13 strictly correlated electrons in an exponential dot with an exponential core

In the continuous plane, 13 electrons have a density ρ that is the sum of a part ∝ exp(−2r), holding 0.5, and a part ∝ exp(−0.4r), holding 12.5. Pairs at distance d repel with w = 1/d. V is the least mean repulsion of any plan, a joint distribution of the 13 positions with density ρ.

Bounds on V are rounded outwards (lower ones down, upper ones up), and percentages come from the printed numbers unless stated otherwise.

A first bound uses only ∫r²ρ = 0.5·1.5 + 12.5·37.5 = 469.5. As Σ_{i<j} d² = 13Σ|r_i|² − |Σr_i|², the mean d² of the 78 pairs is at most (1/6)·469.5 = 78.25, and since w is falling and convex in d², V is at least 78 times w at that d²: V ≥ 8.8.

Upper bounds. The mean number N(r) within r is 1, 2, … at r = 0.959, 1.54, 2.08, 2.62, 3.16, 3.74, 4.36, 5.06, 5.87, 6.87, 8.22, 10.4. Cut ρ into 2600 thin annuli of equal weight, deal them into 200 equally likely configurations, optimize each one's angles and rotate it at random. Placing electrons at N(r) = t, 1 + t, 2 + t, … for 0 < t < 1 gives V ≤ 14.1388, the zigzag t, 2 − t, 2 + t, 4 − t, 4 + t, … gives 14.0814, and annealing the deal gives 14.0702 (9 s).

Lower bounds. Suppose w ≥ g = u(r) + u(r′) + Σ_{l≤L} K_l(r, r′) cos lθ at all radii and mutual angles θ, where each kernel K_l is positive semidefinite. Summed over all pairs and self-pairs, its term is a sum of squared multipole moments, which average at least those of ρ (zero for l > 0). So V ≥ 12∫ρu + ½∬ρρK₀ − ½Σ∫ρK_l(r, r). A semidefinite program finds g in 20 radial splines, and interval arithmetic checks it everywhere, lowering it slightly where needed. Gaps to the best plan are relative to its repulsion:
L | unknowns | V ≥ | gap | time | g at r = r′ = 4
0 | 210 | 10.6565 | 24% | 5 s | 0.125
1 | 420 | 13.0906 | 7.0% | 8 s | 0.175 + 0.070 cos θ
2 | 630 | 13.7901 | 2.0% | 9 s | 0.203 + 0.109 cos θ + 0.030 cos 2θ
3 | 840 | 14.0017 | 0.49% | 11 s | 0.221 + 0.134 cos θ + 0.049 cos 2θ + 0.014 cos 3θ
4 | 1050 | 14.0494 | 0.15% | 15 s | 0.230 + 0.150 cos θ + 0.061 cos 2θ + 0.022 cos 3θ + 0.006 cos 4θ
6 | 1470 | 14.0558 | 0.10% | 26 s | 0.234 + 0.155 cos θ + 0.065 cos 2θ + 0.026 cos 3θ + 0.008 cos 4θ + 0.002 cos 5θ
8 | 1890 | 14.0566 | 0.097% | 34 s | 0.234 + 0.155 cos θ + 0.066 cos 2θ + 0.026 cos 3θ + 0.008 cos 4θ + 0.002 cos 5θ
Terms of g under 0.0005 in size are left out.

So 14.0566 ≤ V ≤ 14.0702. What follows is uncertified. In the best plan, multipole fluctuations account for 5% of the unrounded gap (l = 0), 15% (l = 1), 5% (l = 2), 4% (l = 3), 5% (l = 4) and 7% (l = 5). The rest is any other l, w − g on the plan's pairs, and discretization.

The bound's derivative approximates the Kantorovich potential v = δV/δρ; a trap −v would balance the repulsion. The last three columns are averages over the best plan, for an electron at r and for the count within r:
r | N(r) | ρ | v − v(15) | r² × outward force | distance to nearest neighbour | count's variance
0.36 | 0.20 | 0.43 | 3.06 | 0.03 | 1.9 | 0.2
0.69 | 0.60 | 0.32 | 2.98 | 0.16 | 1.8 | 0.2
1.5 | 1.92 | 0.19 | 2.64 | 1.04 | 1.9 | 0.5
2.2 | 3.22 | 0.14 | 2.32 | 2.16 | 2.2 | 0.2
2.9 | 4.53 | 0.10 | 2.02 | 3.42 | 2.6 | 0.6
3.6 | 5.77 | 0.076 | 1.75 | 4.72 | 2.9 | 0.2
4.5 | 7.21 | 0.053 | 1.44 | 6.34 | 3.3 | 0.7
5.4 | 8.44 | 0.037 | 1.18 | 7.75 | 3.7 | 0.4
6.6 | 9.75 | 0.023 | 0.901 | 9.14 | 4.3 | 0.5
8.4 | 11.11 | 0.011 | 0.586 | 10.36 | 5.3 | 0.6
12 | 12.40 | 0.0026 | 0.194 | 11.40 | 8.3 | 0.3
15 | 12.78 | 0.00079 | 0 | 11.77 | 11 | 0.2

How closely the rounded series for g follow w at r = r′ = 4 (rounded and not yet lowered, they can slightly exceed it):
θ | w | L = 1 | L = 2 | L = 4 | L = 8
15° | 0.958 | 0.243 | 0.334 | 0.446 | 0.464
30° | 0.483 | 0.236 | 0.312 | 0.387 | 0.396
45° | 0.327 | 0.224 | 0.280 | 0.315 | 0.316
60° | 0.250 | 0.210 | 0.243 | 0.250 | 0.250
75° | 0.205 | 0.193 | 0.205 | 0.203 | 0.205
90° | 0.177 | 0.175 | 0.173 | 0.175 | 0.176
105° | 0.158 | 0.157 | 0.149 | 0.157 | 0.157
120° | 0.144 | 0.140 | 0.134 | 0.144 | 0.145
150° | 0.129 | 0.114 | 0.124 | 0.128 | 0.130
180° | 0.125 | 0.105 | 0.124 | 0.125 | 0.125

Each program's dual is a relaxed pair distribution. In any plan 13 + 2⟨Σ_{i<j} cos lθ⟩ is a mean square, but these distributions need to keep it nonnegative only for l ≤ L:
l | L = 1 | L = 2 | L = 4 | L = 8 | plan
1 | 0.2 | 0.4 | 0.1 | 0.1 | 0.1
2 | −134 | 0.4 | 1.9 | 1.6 | 2.5
3 | 45 | −116 | 1.2 | 2.2 | 0.8
4 | 142 | 57 | 8 | 8 | 7
5 | −35 | 19 | −31 | 6 | 15
6 | −91 | 105 | 64 | 29 | 62